Consistent marginals for the spin-(½, 3/2) Heisenberg two-leg ladder

Each cell n ∈ ℤ has spins aₙ and bₙ of lengths ½ and 3/2 (ħ = 1), and

H = Σₙ [aₙ·aₙ₊₁ + bₙ·bₙ₊₁ + 0.5 aₙ·bₙ].

Bound the ground-state energy per cell, e, by requiring a cluster's density matrix to look translation invariant.

Gaps and percentages come from the printed, rounded numbers, unless stated otherwise.

On the consecutive sites b₁, a₂, b₂, a₃, b₃, a₄ (written b₁…a₄), sharing each term equally among its copies gives

K = (1/2) (a₂·a₃ + a₃·a₄ + b₁·b₂ + b₂·b₃) + (1/4) (a₂·b₂ + a₃·b₃),

whose translates add up to H. The lowest sectors of K begin at −2.894 for total spin 0 (8 multiplets), −3.523 for 1 (21) and −3.7671 for 2 (25). So e ≥ −3.7671 (bounds are verified and rounded outwards). Averaged over translations, the true state has the same reduced density matrix (marginal) on b₁…a₃ and b₂…a₄, and minimizing ⟨K⟩ under that condition raises the bound to −3.7291. To see what matters, each row below requires one more operator to have the same mean on all its copies in the cluster. Each was picked for its gain and simplicity, from up to 13 tried at that step. Any last rows that gained almost nothing are left out.

operator | copies' means in the previous optimal density matrix | e ≥ | part of the full gain so far | lost if only this row is dropped (from unrounded values)
bₙ·aₙ₊₁ | 0.67, 0.56, 0.63 | −3.7422 | 66% | 89%
aₙ·bₙ | −0.72, −0.85 | −3.7357 | 83% | 15%
(bₙ·aₙ₊₂)(aₙ₊₁·bₙ₊₁) | 0.76, 0.60 | −3.7317 | 93% | 4%
(bₙ·bₙ₊₁)² | 9.30, 9.63 | −3.7310 | 95% | 2%
bₙ·aₙ₊₂ | −0.598, −0.577 | −3.7306 | 96% | 0.9%

The multipliers of these conditions add terms that cancel between translates. Rounded, they give the certificate

K′ = 0.5 a₂·a₃ + 0.5 a₃·a₄ + 0.5 b₁·b₂ + 0.5 b₂·b₃ + 0.36 a₂·b₂ + 0.14 a₃·b₃ + 0.32 b₁·a₂ − 0.46 b₂·a₃ + 0.14 b₃·a₄ + 0.04 (b₁·a₃)(a₂·b₂) − 0.04 (b₂·a₄)(a₃·b₃) − 0.04 b₁·a₃ + 0.04 b₂·a₄.

The multiplier of (bₙ·bₙ₊₁)² rounds to zero. The lowest sectors of K′ begin at −3.468 for total spin 0, −3.727 for 1 and −3.73193 for 2. So e ≥ −3.7320. The last row's −3.7306 uses the multipliers before rounding, and the full −3.7291 uses all the conditions, in separate certificates.

Matrix-product states of bond dimension χ give e ≤ −3.336 (χ = 2), −3.461 (χ = 4), −3.527 (χ = 8), −3.544 (χ = 16) and −3.549 (χ = 32). The best product state found has −2.875, so the correlation energy is about 0.674. The table's three lower bounds impose no condition, equal means for the terms of H, and equal marginals. The gap from the third to −3.549 is given relative to the correlation energy.

best cluster tried of each length | states | no condition | terms of H | marginals | gap | time
a₁…b₂ | 64 | −4.625 | −4.625 | −4.625 | 160% | 0.07 s
b₁…b₃ | 256 | −3.908 | −3.902 | −3.898 | 52% | 0.2 s
b₁…a₄ | 512 | −3.7671 | −3.766 | −3.7291 | 27% | 0.2 s
a₁…a₄ | 1024 | −3.790 | −3.744 | −3.722 | 26% | 0.4 s
a₁…b₄ | 4096 | −3.832 | −3.725 | −3.722 | 26% | 2 s

Hence −3.722 ≤ e ≤ −3.549. The lower bound comes from the marginals on a₁…a₄, by a separate certificate that is not printed. On a₁…b₄, operators outside H close 2% of the gap left at −3.725.

uncertified mean | optimum on 6 spins | on 8 | trial state
aₙ·aₙ₊₁ | −0.424 | −0.425 | −0.387
bₙ·bₙ₊₁ | −2.918 | −2.920 | −2.767
aₙ·bₙ | −0.773 | −0.754 | −0.791
bₙ·aₙ₊₁ | 0.612 | 0.621 | 0.637
(bₙ·aₙ₊₂)(aₙ₊₁·bₙ₊₁) | 0.688 | 0.700 | 0.582
(bₙ·bₙ₊₁)² | 9.460 | 9.459 | 8.798
bₙ·aₙ₊₂ | −0.595 | −0.633 | −0.580

The optimum has entropy 2.64 bits on b₁…a₄ but 3.05 on b₁…a₃, a drop that no translation-invariant state can have. On a₁…b₄ the drop is 2.6 bits.

With coefficient g on O = aₙ·bₙ, equal marginals within a₁…a₄ and freshly optimized trial states with χ ≤ 16 give:

g | e ≥ | e ≤ | product state | gap | ⟨O⟩ at the optimum | in the trial state
0.25 | −3.564 | −3.366 | −2.688 | 29% | −0.481 | −0.615
0.5 | −3.722 | −3.544 | −2.875 | 27% | −0.754 | −0.792
0.75 | −3.930 | −3.757 | −3.063 | 25% | −0.897 | −0.906
1 | −4.166 | −3.994 | −3.250 | 23% | −0.983 | −0.984
1.5 | −4.686 | −4.513 | −3.625 | 19% | −1.084 | −1.083